Josephson array at offset charge 1/4 on the Shastry–Sutherland lattice: moment bootstrap

On the infinite Shastry–Sutherland lattice (a square lattice with orthogonal diagonals in every second square), each site has a phase θ and an integer charge n = −i∂/∂θ. A site has 4 square bonds and 1 diagonal bond. With ν = n − 1/4 and θ_ij = θ_i − θ_j,
H = ½ Σ ν_i² − 0.2 Σ_square cos θ_ij − 0.1 Σ_diagonal cos θ_ij.
Bound the ground-state energy per site, e.

Bounds and proved ranges are rounded outwards (lower ends down, upper ends up). Gaps come from the rounded bounds.

A first lower bound is an uncertainty relation. Let C + iS = 0.2 Σ_square exp i(θ − θ_j) + 0.1 exp i(θ − θ_diagonal) around a site, so that C² + S² ≤ 0.81. For A = ν − i(0.6)S, A†A ≥ 0 reads ν² ≥ 0.6C − 0.36S². A site's energy is at least ½ν² − ½C ≥ 0.18C² − 0.2C − 0.1458, so e ≥ −0.202. Using instead ν² ≥ 1/16 and C ≤ 0.9 gives −0.41875.

Trial states give the upper bounds −0.0473 from a mean-field product with ⟨n⟩ = 0.22 and |⟨exp iθ⟩| = 0.67; −0.0531 from a product of clusters of 4 sites.

The bootstrap works with the moments of a large periodic lattice's ground state, which stays a ground state when averaged over the space group, complex conjugation and the global phase. Let 1 be a neighbour of site 0 across a square bond and 2 be a neighbour across a diagonal bond, with a prime for another such neighbour, and average over the choices. Products are Weyl-ordered. Then
e = ½⟨ν²⟩ − 0.4⟨cos(θ₀ − θ₁)⟩ − 0.05⟨cos(θ₀ − θ₂)⟩.
Minimizing this under constraints that the ground state obeys gives a lower bound. For any operators O, the matrix ⟨O†O′⟩ is positive (positivity), and ⟨[H, O]⟩ = 0 (stationarity). As no O can lower the energy, the matrix G(O, O′) = ½⟨O†[H, O′] + O′†[H, O]⟩ is positive too (stability). For example,
⟨[H, ν₀ exp i(θ₀ − θ₁)]⟩ = −0.1 − 0.3⟨cos(θ₁ − θ₁′)⟩ − 0.05⟨cos(θ₁ − θ₂)⟩ − ⟨ν₀ν₁ cos(θ₀ − θ₁)⟩ + ⟨ν₀² cos(θ₀ − θ₁)⟩ + 0.1⟨cos(2θ₀ − 2θ₁)⟩ + 0.3⟨cos(2θ₀ − θ₁ − θ₁′)⟩ + 0.05⟨cos(2θ₀ − θ₁ − θ₂)⟩ = 0
⟨[H, ν₀ exp i(θ₀ − θ₂)]⟩ = −0.05 − 0.4⟨cos(θ₁ − θ₂)⟩ − ⟨ν₀ν₂ cos(θ₀ − θ₂)⟩ + ⟨ν₀² cos(θ₀ − θ₂)⟩ + 0.05⟨cos(2θ₀ − 2θ₂)⟩ + 0.4⟨cos(2θ₀ − θ₁ − θ₂)⟩ = 0
G(exp(iθ), exp(iθ)) = 1/2 + ⟨ν⟩
G(exp(−iθ), exp(−iθ)) = 1/2 − ⟨ν⟩
G(exp i(θ₀ − θ₁), exp i(θ₀ − θ₁)) = 1

The first rung is positivity for the operators 1, ν₀, and ν_j and exp ±iθ_0j for the 5 neighbours j of site 0. Later rungs add stationarity and stability, which grow with the moments in use, and these groups of operators (not counting any that the first rung has):
phases (17 operators): exp iθ within two steps
far (45 operators): ν and exp iθ_ij on bonds with an end within one step
two-step (42 operators): exp iθ_ik for two-step paths ijk that contain site 0
doubles (70 operators): exp 2iθ_ij on bonds at site 0, and exp ±i(θ_ji + θ_jk) for paths ijk that contain site 0
kicks (64 operators): exp iθ_i times 1, ν_i, ν_j or exp iθ_ij, and adjoints, on the same bonds
currents (20 operators): ν_i exp ±iθ_ij there
integers: ⟨O†N(N − 1)O′⟩ is positive for phase factors O, as N = n₀ or n₀ + n_j is a whole number
Each dual certificate is checked in interval arithmetic. Its residual is controlled by a priori bounds from ⟨ν²⟩ ≤ 0.97, which holds because e is at most the energy of n = 0.

Each row keeps the earlier constraints. Where there was a choice, the first column shows the gap that each candidate would leave, and the best was taken. Gaps to −0.0531 are relative to the best trial state's gain over the state n = 0, which is 1/32 + 0.0531 ≈ 0.0844.
gap if added | added | moments | largest matrix | e ≥ | gap | seconds (other candidates excluded)
– | first rung | 34 | 17 | −0.1484 | 113% | 0.02
phases 113%, far 104%, two-step 92%, doubles 71%, kicks 62%, currents 63%, integers 112%, stationarity 113%, stability 113% | kicks | 148 | 32 | −0.1056 | 62% | 0.05
phases 62%, far 60%, two-step 61%, doubles 62%, currents 62%, integers 54%, stationarity 61%, stability 62% | integers | 238 | 32 | −0.0986 | 54% | 0.1
phases 54%, far 51%, two-step 52%, doubles 54%, currents 51%, stationarity 53%, stability 54% | currents | 248 | 37 | −0.0960 | 51% | 0.1
phases 51%, far 41%, two-step 39%, doubles 44%, stationarity 48%, stability 51% | two-step | 997 | 79 | −0.0858 | 39% | 0.9
phases 39%, far 36%, doubles 35%, stationarity 37%, stability 39% | doubles | 1941 | 149 | −0.0827 | 35% | 4
phases 35%, far 33%, stationarity 34%, stability 35% | far | 2559 | 188 | −0.0806 | 33% | 9
phases 33%, stationarity 31%, stability 33% | stationarity | 2559 | 188 | −0.0789 | 31% | 11
phases 31%, stability 31% | phases | 2559 | 188 | −0.0789 | 31% | 9
– | stability | 3252 | 188 | −0.0789 | 31% | 15
The last rung has 137 stationarity equations. Its gap is 43% without currents, 39% without integers, 34% without doubles, 34% without far, 33% without two-step, 33% without stationarity and still 31% without any one of stability, kicks or phases.

Some optimal moments of the first and last rungs follow. They are uncertified, and quantities at an optimum use their unrounded values. Extremizing a moment on the last rung, with the energy held below the best trial state's, proves a range for it. A dash marks a first-rung moment that isn't in e, or a range that wasn't calculated.
moment | first rung | last rung | proved range
⟨ν⟩ | – | −0.05 | −0.19 to 0.17
⟨ν²⟩ | 0.18 | 0.29 | 0.19 to 0.41
⟨cos(θ₀ − θ₁)⟩ | 0.53 | 0.49 | 0.33 to 0.57
⟨cos(θ₀ − θ₂)⟩ | 0.516 | 0.477 | –
⟨ν₀ν₁⟩ | – | −0.044 | –
⟨cos(2θ₀ − 2θ₁)⟩ | – | 0.056 | –
The mean charge ⟨n⟩ = ⟨ν⟩ + 1/4 is strictly between 0 and 1, which excludes a Mott insulator of integer filling. In all, −0.0789 ≤ e ≤ −0.0531. Fitted to the last rung's moments, the operator A ≈ ν₀ + 0.054 − 0.24i Σ_square sin θ_0j − 0.17i Σ_diagonal sin θ_0j + 0.051i Σ_square sin 2θ_0j + 0.033i Σ_diagonal sin 2θ_0j has ⟨A†A⟩ = 0.014 before rounding, against 0.29 for its first term alone, so its square is a nearly tight constraint.

With kicks, integers, currents, two-step and doubles added, at other Josephson couplings:
factor | e ≥ | trial state's e | ⟨ν⟩
1/4 | 0.02828 | 0.02862 | −0.2510 to −0.2426
1/2 | 0.010 | 0.021 | −0.27 to −0.006
2 | −0.343 | −0.302 | −0.29 to 0.28
4 | −0.974 | −0.929 | −0.30 to 0.30